Casimir bounds for a Heisenberg magnet on a graph of twelve sites and 15 bonds

Site i has spin sᵢ and spin vector Sᵢ (ħ = 1). Enclose the lowest eigenvalue E₀ of
  (a) H = S₁·S₂ + S₂·S₃ + S₂·S₄ + S₃·S₅ + S₃·S₆ + S₄·S₆ + S₄·S₇ + S₅·S₈ + S₆·S₈ + S₆·S₉ + S₇·S₉ + S₇·S₁₀ + S₈·S₁₁ + S₉·S₁₁ + S₁₁·S₁₂, with all spins 1/2
  (b) H = −S₁·S₂ − S₂·S₃ − S₂·S₄ + 2S₃·S₅ + S₃·S₆ + 2S₄·S₆ − S₄·S₇ + 2S₅·S₈ + S₆·S₈ − S₆·S₉ + S₇·S₉ + S₇·S₁₀ + 2S₈·S₁₁ − S₉·S₁₁ + S₁₁·S₁₂, with all spins 3/2
  (c) H = 2S₁·S₂ + S₂·S₃ + S₂·S₄ + S₃·S₅ + 2S₃·S₆ + 3S₄·S₆ + 3S₄·S₇ + S₅·S₈ + 2S₆·S₈ + 3S₆·S₉ + 3S₇·S₉ + 2S₇·S₁₀ + S₈·S₁₁ + S₉·S₁₁ + 2S₁₁·S₁₂, with spin 1/2 on sites 1, 2, 3, 5, 6, 7, 8, 10, 11 and 12; 3/2 on sites 4 and 9

Bounds are rounded outwards (lower ones down, upper ones up). Percentages come from the rounded numbers as printed.

(a) Giving each term its own lowest eigenvalue, E₀ ≥ −45/4. Larger blocks can do better, and the addition of angular momenta solves some of them.

If the spins of two groups of sites add up to p ≥ q, the scalar product of their spin vectors is at least −q(p + 1). Allowing stars (a site with some of its neighbours), write H as the sum of the left sides in
  S₂·(S₁ + S₃ + S₄) ≥ −(1/2)·(5/2) = −5/4
  S₅·(S₃ + S₈) ≥ −(1/2)·2 = −1
  S₆·(S₃ + S₄ + S₈ + S₉) ≥ −(1/2)·3 = −3/2
  S₇·(S₄ + S₉ + S₁₀) ≥ −5/4
  S₁₁·(S₈ + S₉ + S₁₂) ≥ −5/4
So E₀ ≥ −25/4 = −6.25. Allowing bipartite blocks (two groups with every bond between them) gains nothing.

For an upper bound, take the state with
  S₃ + S₈ (spin 1) and S₅ + S₆ (spin 1) coupled to spin 0, with scalar product −2
  S₄ + S₁₀ (spin 1) and S₇ coupled to spin 1/2 up, with scalar product −1 and ⟨S₄ᶻ⟩ = ⟨S₁₀ᶻ⟩ = 1/3, ⟨S₇ᶻ⟩ = −1/6
  S₉ + S₁₂ (spin 1) and S₁₁ coupled to spin 1/2 up, with scalar product −1 and ⟨S₉ᶻ⟩ = ⟨S₁₂ᶻ⟩ = 1/3, ⟨S₁₁ᶻ⟩ = −1/6
  the singlet S₁·S₂ = −3/4
In a group of sites at its largest spin p, Sᵢ acts as sᵢ/p times the group's spin, and an inner bond gives sᵢsⱼ. The moments follow from a rule: if spins p and q are coupled to total spin S with Sᶻ = S, the first has the mean z component [S(S+1) + p(p+1) − q(q+1)]/(2S + 2). A bond between separate factors of the state gives ⟨Sᵢᶻ⟩⟨Sⱼᶻ⟩. This gives ⟨H⟩ = −3/4 − 1/2 − 1/2 − 1/2 − 1/2 − 1/2 + (−1/6)·(1/3) − 1/2 − 1/2 − 1/2 = −173/36 ≤ −4.8055.

Hence −6.25 ≤ E₀ ≤ −4.8055, a gap of 30% of the trial energy's depth below the spectrum's mean (at 0). Numerically (uncertified) E₀ ≈ −5.8286, so the upper bound has 71% of the slack.

(b) Term by term, E₀ ≥ −249/4.

Allowing stars, write H as the sum of the left sides in
  −S₁·S₂ ≥ −9/4
  −S₂·S₃ ≥ −9/4
  −S₂·S₄ ≥ −9/4
  −S₄·S₇ ≥ −9/4
  −S₆·S₉ ≥ −9/4
  −S₉·S₁₁ ≥ −9/4
  S₄·S₆ ≥ −(3/2)·(5/2) = −15/4
  S₈·S₁₁ ≥ −15/4
  2S₅·(S₃ + S₈) ≥ −2·(3/2)·4 = −12
  S₆·(S₃ + S₄ + S₈) ≥ −(3/2)·(11/2) = −33/4
  S₇·(S₉ + S₁₀) ≥ −(3/2)·4 = −6
  S₁₁·(S₈ + S₁₂) ≥ −6
The shared terms add up: 1 + 1 = 2 for S₄·S₆, S₈·S₁₁. So E₀ ≥ −213/4 = −53.25. Allowing bipartite blocks gains nothing.

For an upper bound, take the state with
  S₂ + S₃ + S₄ + S₈ (spin 6) and S₅ + S₆ (spin 3) coupled to spin 3 up, with scalar product −21 and ⟨S₂ᶻ⟩ = ⟨S₃ᶻ⟩ = ⟨S₄ᶻ⟩ = ⟨S₈ᶻ⟩ = 21/16, ⟨S₅ᶻ⟩ = ⟨S₆ᶻ⟩ = −9/8
  S₉ + S₁₀ + S₁₁ (spin 9/2) and S₇ coupled to spin 3 down, with scalar product −33/4 and ⟨S₇ᶻ⟩ = 9/8, ⟨S₉ᶻ⟩ = ⟨S₁₀ᶻ⟩ = ⟨S₁₁ᶻ⟩ = −11/8
  S₁ᶻ = S₁₂ᶻ = 3/2
This gives ⟨H⟩ = −(3/2)·(21/16) − 9/4 − 9/4 + 2·(−21/8) − 21/8 + 2·(−21/8) − (21/16)·(9/8) + 2·(−21/8) − 21/8 − (−9/8)·(−11/8) − 11/4 − 11/4 + 2·(21/16)·(−11/8) − 9/4 + (−11/8)·(3/2) = −5621/128 ≤ −43.9140.

Hence −53.25 ≤ E₀ ≤ −43.9140, a gap of 21% of the trial energy's depth below the spectrum's mean (at 0).

(c) Term by term, E₀ ≥ −28.

Allowing stars, write H as the sum of the left sides in
  S₁·S₂ ≥ −(1/2)·(3/2) = −3/4
  S₁₁·S₁₂ ≥ −3/4
  S₂·(S₁ + S₃ + S₄) ≥ −(1/2)·(7/2) = −7/4
  S₅·(S₃ + S₈) ≥ −1
  S₆·(S₄ + S₉) ≥ −(1/2)·4 = −2
  2S₆·(S₃ + S₄ + S₈ + S₉) ≥ −2·(1/2)·5 = −5
  S₇·(S₄ + S₉) ≥ −2
  2S₇·(S₄ + S₉ + S₁₀) ≥ −2·(1/2)·(9/2) = −9/2
  S₁₁·(S₈ + S₉ + S₁₂) ≥ −7/4
Here 1 + 1 = 2 for S₁·S₂, S₁₁·S₁₂; 1 + 2 = 3 for S₄·S₆, S₆·S₉, S₄·S₇, S₇·S₉. So E₀ ≥ −39/2 = −19.5. Allowing bipartite blocks gains nothing.

For an upper bound, take the state with
  S₄ + S₉ (spin 3) and S₆ + S₇ (spin 1) coupled to spin 2 up, with scalar product −4 and ⟨S₄ᶻ⟩ = ⟨S₉ᶻ⟩ = 4/3, ⟨S₆ᶻ⟩ = ⟨S₇ᶻ⟩ = −1/3
  S₅ and S₃ + S₈ (spin 1) coupled to spin 1/2 up, with scalar product −1 and ⟨S₃ᶻ⟩ = ⟨S₈ᶻ⟩ = 1/3, ⟨S₅ᶻ⟩ = −1/6
  the singlets S₁·S₂ = S₁₁·S₁₂ = −3/4
  S₁₀ᶻ = 1/2
This gives ⟨H⟩ = 2·(−3/4) − 1/2 + 2·(1/3)·(−1/3) + 3·(−1) + 3·(−1) − 1/2 + 2·(−1/3)·(1/3) + 3·(−1) + 3·(−1) + 2·(−1/3)·(1/2) + 2·(−3/4) = −151/9 ≤ −16.7777.

Hence −19.5 ≤ E₀ ≤ −16.7777, a gap of 16% of the trial energy's depth below the spectrum's mean (at 0). Numerically E₀ ≈ −18.3187, so the upper bound has 57% of the slack.